Bounds from closed walks for the mass-imbalanced Hubbard model on a chain with four-rings and three sites per cell at n = 1

Spin-½ electrons move on an infinite one-dimensional lattice with sites A, B and C in each cell. Each cell's bonds, with the far end's cell offset in brackets, are of four types:
  α: A–C
  β: B–C
  γ: A–A(1)
  δ: C–C(1)
Coordination numbers are 3 for A, 1 for B, and 4 for C.

  H = Σ_bonds [−t↑ T↑_ij − t↓ T↓_ij] + Σ_sites U d_i,

with T↑_ij = c†_i↑ c_j↑ + h.c., T↓_ij = c†_i↓ c_j↓ + h.c., n_i = n_i↑ + n_i↓ and d_i = n_i↑ n_i↓. Here t↑ = 1, t↓ = 0.8 and U = 6. There is n = 1 electron per site, with any magnetization, and e is the ground-state energy per site. What do closed walks prove about e and ⟨d⟩?

Bounds are rounded outwards (lower ones down, upper ones up). Gaps come from the printed bounds, as does the percentage after “at least”, which is rounded down.

The Langer–Mattis bound. The lattice is bipartite, so averaging over particle–hole conjugation makes every ⟨n_iσ⟩ = ½. Then b_iσ = (2n_i,−σ − 1)c_iσ has {b, b†} = 1 and ⟨{c, b†}⟩ = 0, so c and b obey Pauli's principle as two orbitals would. Since d = (c†b + b†c)/4 + n_σ/2, H is quadratic in them apart from U/4 per site, and a level ε of the spin-up hopping matrix gives the block [[ε, 5/6], [5/6, 0]] for spin up and 0.8 times that for spin down, with U shared in the ratio of the hoppings. Filling the negative levels gives
  e ≥ 1.5 − avg √(0.81ε² + 2.25),
where avg is the mean over that matrix's spectrum. The Fermi sea of the mean hopping in a staggered magnetic field ±Δ has ⟨d_i⟩ = ¼ − m_i², m_i being its staggered shift of ⟨n_i↑⟩. With |U|m² ≥ 2Δm − Δ²/|U|,
  e ≤ 1.5 + Δ²/6 − avg √(0.81ε² + Δ²).

At wave number k the levels solve ε³ + (4 cos k)ε² + (2 cos 2k)ε − 2 cos k = 0. Let w count the walks of j steps to each site. Then Σw², averaged over the start, is M_2j = avg ε^2j.
  From A, by j:
    1: 1 on A(−1), C, A(1). Σw² = 3.
    2: 3 on A; 2 on C(−1), C(1); 1 on A(−2), B, A(2). Σw² = 20.
    3: 8 on C; 6 on A(−1), A(1); 3 on C(−2), C(2); 2 on B(−1), B(1); 1 on A(−3), A(3). Σw² = 164.
    4: 20 on A; 19 on C(−1), C(1); 10 on A(−2), A(2); 8 on B; 4 on C(−3), C(3); 3 on B(−2), B(2); 1 on A(−4), A(4). Σw² = 1438.
    5: 66 on C; 49 on A(−1), A(1); 36 on C(−2), C(2); 19 on B(−1), B(1); 15 on A(−3), A(3); 5 on C(−4), C(4); 4 on B(−3), B(3); 1 on A(−5), A(5). Σw² = 13006.
  From B, by j:
    1: 1 on C. Σw² = 1.
    2: 1 on C(−1), A, B, C(1). Σw² = 4.
    3: 4 on C; 2 on A(−1), A(1); 1 on C(−2), B(−1), B(1), C(2). Σw² = 28.
    4: 8 on C(−1), A, C(1); 4 on B; 3 on A(−2), A(2); 1 on C(−3), B(−2), B(2), C(3). Σw² = 230.
    5: 28 on C; 19 on A(−1), A(1); 13 on C(−2), C(2); 8 on B(−1), B(1); 4 on A(−3), A(3); 1 on C(−4), B(−3), B(3), C(4). Σw² = 2008.
    6: 68 on C(−1), C(1); 66 on A; 36 on A(−2), A(2); 28 on B; 19 on C(−3), C(3); 13 on B(−2), B(2); 5 on A(−4), A(4); 1 on C(−5), B(−4), B(4), C(5). Σw² = 18094.
  From C, by j:
    1: 1 on C(−1), A, B, C(1). Σw² = 4.
    2: 4 on C; 2 on A(−1), A(1); 1 on C(−2), B(−1), B(1), C(2). Σw² = 28.
    3: 8 on C(−1), A, C(1); 4 on B; 3 on A(−2), A(2); 1 on C(−3), B(−2), B(2), C(3). Σw² = 230.
    4: 28 on C; 19 on A(−1), A(1); 13 on C(−2), C(2); 8 on B(−1), B(1); 4 on A(−3), A(3); 1 on C(−4), B(−3), B(3), C(4). Σw² = 2008.
    5: 68 on C(−1), C(1); 66 on A; 36 on A(−2), A(2); 28 on B; 19 on C(−3), C(3); 13 on B(−2), B(2); 5 on A(−4), A(4); 1 on C(−5), B(−4), B(4), C(5). Σw² = 18094.
Carried on to j = 6, this gives M_2 = (3 + 1 + 4)/3 = 8/3, M_4 = (20 + 4 + 28)/3 = 52/3, M_6 = (164 + 28 + 230)/3 = 422/3, M_8 = (1438 + 230 + 2008)/3 = 3676/3, M_10 = 11036 and M_12 = 304234/3.

In x = ε², the square root has negative even derivatives and positive odd ones. So Gauss's quadrature overestimates its mean, and Radau's, with an extra node at x = 0, underestimates it.
  One Gauss node, at M_2: e ≥ 1.5 − √(0.81 × 8/3 + 2.25) ≥ −0.6000.
  One Radau node, at M_4/M_2 = 6.5 with weight M_2²/M_4 = 16/39, and Δ = 2.7: 1.5 + 1.215 − (23/39) × 2.7 − (16/39)√(0.81 × 6.5 + 7.29) gives e ≤ −0.3309.
More nodes are zeros of the orthogonal polynomials P_(j+1) = εP_j − a_j P_(j−1), with a_j = 8/3, 23/6, 63/23, 1203/644, 312041/101052, ≈2.2821. Numbers marked ≈ are rounded from exact fractions, which the later steps use. An equation with ≈ has rounded coefficients, and the nodes solve the exact one. Each sum is of weight × square root, and its bound is certified from unrounded values.
  Gauss, to M_6: 46x² − 425x + 336 = 0 at 0.87310 and 8.36603; 0.76063 × 1.71965 + 0.23937 × 3.00441 ≈ 2.02718, so e ≥ −0.5272.
  Radau, to M_8, Δ = 2.7: 56x² − 622x + 1089 = 0 at 2.17782 and 8.92933; 0.36823 × 2.70000 + 0.44059 × 3.00899 + 0.19118 × 3.81087 ≈ 3.04851, so e ≤ −0.3335.
  Gauss, to M_10: 3609x³ − 51230x² + 173146x − 81402 = 0 at 0.55893, 4.34188 and 9.29426; 0.64532 × 1.64400 + 0.20001 × 2.40144 + 0.15467 × 3.12704 ≈ 2.02488, so e ≥ −0.5249.
  Radau, to M_12, Δ = 2.7: x³ − 16.477x² + 73.324x − 66.934 ≈ 0 at 1.22501, 5.75065 and 9.50153; 0.24414 × 2.70000 + 0.47951 × 2.87789 + 0.14569 × 3.45659 + 0.13066 × 3.87121 ≈ 3.04856, so e ≤ −0.3335.
Walks of 16, 24 or 32 steps give −0.5247 ≤ e ≤ −0.3335, in <0.1 s. By Radau's rule the lower formula is at most −0.5246.

Anderson's bound instead spreads one cell of H − μN over equivalent terms of an operator h on the sites A0 C0 A1 B1 C1 C2, numbered from 1, and takes its lowest level over all particle numbers. Sites are named by position, so B1 is site B of cell 1. The best weights, at μ = 3, round to
  h = −0.26 T↓_12 − 0.54 T↓_35 − 0.8 T↓_45 − 0.8 T↓_13 − 0.43 T↓_25 − 0.37 T↓_56 − 0.32 T↑_12 − 0.68 T↑_35 − T↑_45 − T↑_13 − 0.54 T↑_25 − 0.46 T↑_56 + 2.88 d_1 + 3.12 d_3 + 6 d_4 + 0.01 d_2 + 6.01 d_5 − 0.02 d_6 − 1.44 n_1 − 1.56 n_3 − 3 n_4 − 3.01 n_5 + 0.01 n_6.
With 0, 1, 2, … electrons the lowest levels are about 0.00, −4.19, −7.02, −9.31, −10.63, −10.700, −10.699, −10.696, −10.62, −9.30, −7.02, −4.18, 0.00. The proved minimum gives e ≥ [−10.7001 + 3 × 3]/3 = −0.5667. A separate certificate, not shown, has less rounded coefficients, and its own minimum over all particle numbers gives −0.5663.
Below, U varies, and the best bounds' gap is relative to |upper bound|.
U | Langer–Mattis | cluster | upper bound | gap
1.5 | −0.9224 | −1.0823 | −0.8355 | 10%
3 | −0.7412 | −0.8502 | −0.5705 | 30%
6 | −0.5247 | −0.5663 | −0.3335 | 57%
12 | −0.3205 | −0.3217 | −0.1762 | 82%
24 | −0.1740 | −0.1666 | −0.0895 | 86%
The cluster is better at U = 24. At large U the two formulas tend to −4.32/|U| and −2.16/|U|.

At U = 6, a matrix-product state of bond dimension 100 improves the upper bound to −0.4000, so at least 34% of the gap between the two 32-step bounds lies on the upper side. Thus −0.5247 ≤ e ≤ −0.4000. The lower bound comes from walks of 32 steps, by a separate certificate that is not shown. Since e is concave in U with slope ⟨d⟩, the chord to U = 12 gives ⟨d⟩ ≥ (−0.3205 + 0.4000)/6 ≥ 0.013, and that to U = 3 gives ⟨d⟩ ≤ (−0.4000 + 0.7412)/3 ≤ 0.114. Uncertified, the lower formula's slope is 0.053, and the best trial state has 0.055.